19 strictly correlated electrons in a Gaussian cloud with a power-law core

In continuous three-dimensional space, 19 electrons have a density ρ that is the sum of a part ∝ (1 + r²/4)⁻⁴, holding 1, and a part ∝ exp(−r²/25), holding 18. Pairs at distance d repel with w = 1/d. V is the least mean repulsion of any plan, a joint distribution of the 19 positions with density ρ.

Bounds on V are rounded outwards (lower ones down, upper ones up), and percentages come from the printed numbers unless stated otherwise. Each ⟨1/r⟩_k is rounded up.

A simple plan puts electron k in the k-th concentric shell of unit charge, in a random direction. By Newton's theorem it sees the inner ones as central charges, so V ≤ Σ(k − 1)⟨1/r⟩_k ≤ 1·0.508 + 2·0.385 + 3·0.324 + 4·0.285 + 5·0.257 + 6·0.235 + 7·0.218 + 8·0.203 + 9·0.190 + 10·0.179 + 11·0.168 + 12·0.158 + 13·0.149 + 14·0.140 + 15·0.131 + 16·0.121 + 17·0.110 + 18·0.0919 ≤ 27.9.

Upper bounds. The mean number N(r) within r is 1, 2, … at r = 1.62, 2.33, 2.87, 3.32, 3.72, 4.09, 4.43, 4.77, 5.11, 5.44, 5.79, 6.14, 6.53, 6.94, 7.41, 7.96, 8.67, 9.73. Cut ρ into 1900 thin shells of equal weight, deal them into 100 equally likely configurations, optimize each one's angles and rotate it at random. Placing electrons at N(r) = t, 1 + t, 2 + t, … for 0 < t < 1 gives V ≤ 24.6249, the zigzag t, 2 − t, 2 + t, 4 − t, 4 + t, … gives 24.5974, and annealing the deal gives 24.5872 (12 s).

Lower bounds. Suppose w ≥ g = u(r) + u(r′) + Σ_{l≤L} K_l(r, r′) P_l(cos θ) at all radii and mutual angles θ, where each kernel K_l is positive semidefinite. Summed over all pairs and self-pairs, its term is a sum of squared multipole moments, which average at least those of ρ (zero for l > 0). So V ≥ 18∫ρu + ½∬ρρK₀ − ½Σ∫ρK_l(r, r). A semidefinite program finds g in 20 radial splines, and interval arithmetic checks it everywhere, lowering it slightly where needed. Gaps to the best plan are relative to its repulsion:
L | unknowns | V ≥ | gap | time | g at r = r′ = 5.3
0 | 210 | 17.6973 | 28% | 6 s | 0.094
1 | 420 | 22.9536 | 6.6% | 11 s | 0.133 + 0.058 cos θ
2 | 630 | 24.0216 | 2.3% | 14 s | 0.145 + 0.078 cos θ + 0.027 P₂
3 | 840 | 24.4654 | 0.50% | 18 s | 0.154 + 0.094 cos θ + 0.046 P₂ + 0.017 P₃
4 | 1050 | 24.5562 | 0.13% | 21 s | 0.158 + 0.102 cos θ + 0.056 P₂ + 0.025 P₃ + 0.007 P₄
6 | 1470 | 24.5637 | 0.096% | 31 s | 0.160 + 0.105 cos θ + 0.061 P₂ + 0.030 P₃ + 0.011 P₄ + 0.002 P₅
8 | 1890 | 24.5640 | 0.094% | 42 s | 0.160 + 0.105 cos θ + 0.061 P₂ + 0.030 P₃ + 0.011 P₄ + 0.002 P₅
Terms of g under 0.0005 in size are left out.

So 24.5640 ≤ V ≤ 24.5872. What follows is uncertified. In the best plan, multipole fluctuations account for 5% of the unrounded gap (l = 1), 11% (l = 2), 10% (l = 3), 5% (l = 4) and 6% (l = 5). The rest is any other l, w − g on the plan's pairs, and discretization.

The bound's derivative approximates the Kantorovich potential v = δV/δρ; a trap −v would balance the repulsion. The last three columns are averages over the best plan, for an electron at r and for the count within r:
r | N(r) | ρ | v − v(12) | r² × outward force | distance to nearest neighbour | count's variance
0.79 | 0.20 | 0.082 | 2.51 | 0.09 | 3.0 | 0.2
1.3 | 0.64 | 0.049 | 2.42 | 0.35 | 2.9 | 0.2
2.7 | 2.66 | 0.021 | 2.05 | 2.16 | 3.3 | 0.7
3.5 | 4.43 | 0.016 | 1.81 | 3.74 | 3.6 | 0.4
4.3 | 6.61 | 0.012 | 1.56 | 5.58 | 3.9 | 1.4
4.9 | 8.38 | 0.0099 | 1.38 | 7.06 | 4.1 | 0.9
5.6 | 10.46 | 0.0074 | 1.18 | 8.71 | 4.6 | 0.3
6.3 | 12.42 | 0.0053 | 0.998 | 10.19 | 4.7 | 1.2
7.1 | 14.35 | 0.0034 | 0.803 | 11.66 | 5.1 | 0.8
8.2 | 16.37 | 0.0018 | 0.569 | 13.24 | 5.4 | 0.6
10 | 18.17 | 0.00047 | 0.259 | 14.96 | 6.6 | 0.4
12 | 18.83 | 8.2×10⁻⁵ | 0 | 16.09 | 8.2 | 0.1

How closely the rounded series for g follow w at r = r′ = 5.3 (rounded and not yet lowered, they can slightly exceed it):
θ | w | L = 1 | L = 2 | L = 4 | L = 8
15° | 0.723 | 0.189 | 0.245 | 0.332 | 0.349
30° | 0.365 | 0.183 | 0.229 | 0.290 | 0.299
45° | 0.247 | 0.174 | 0.207 | 0.237 | 0.239
60° | 0.189 | 0.162 | 0.181 | 0.189 | 0.189
75° | 0.155 | 0.148 | 0.154 | 0.154 | 0.155
90° | 0.133 | 0.133 | 0.132 | 0.133 | 0.134
105° | 0.119 | 0.118 | 0.114 | 0.119 | 0.120
120° | 0.109 | 0.104 | 0.103 | 0.109 | 0.110
150° | 0.098 | 0.083 | 0.094 | 0.097 | 0.098
180° | 0.094 | 0.075 | 0.094 | 0.094 | 0.095

Each program's dual is a relaxed pair distribution. In any plan 19 + 2⟨Σ_{i<j} P_l(cos θ)⟩ is a mean square, but these distributions need to keep it nonnegative only for l ≤ L:
l | L = 1 | L = 2 | L = 4 | L = 8 | plan
1 | 0.03 | 0.1 | 0.3 | 0.3 | 0.5
2 | −145 | 1.1 | 0.4 | 0.5 | 0.8
3 | 44 | −140 | 2.6 | 1.9 | 1.8
4 | 136 | 134 | 9 | 10 | 11
5 | −13 | 7 | −20 | 1.2 | 4
6 | −68 | 106 | 89 | 56 | 65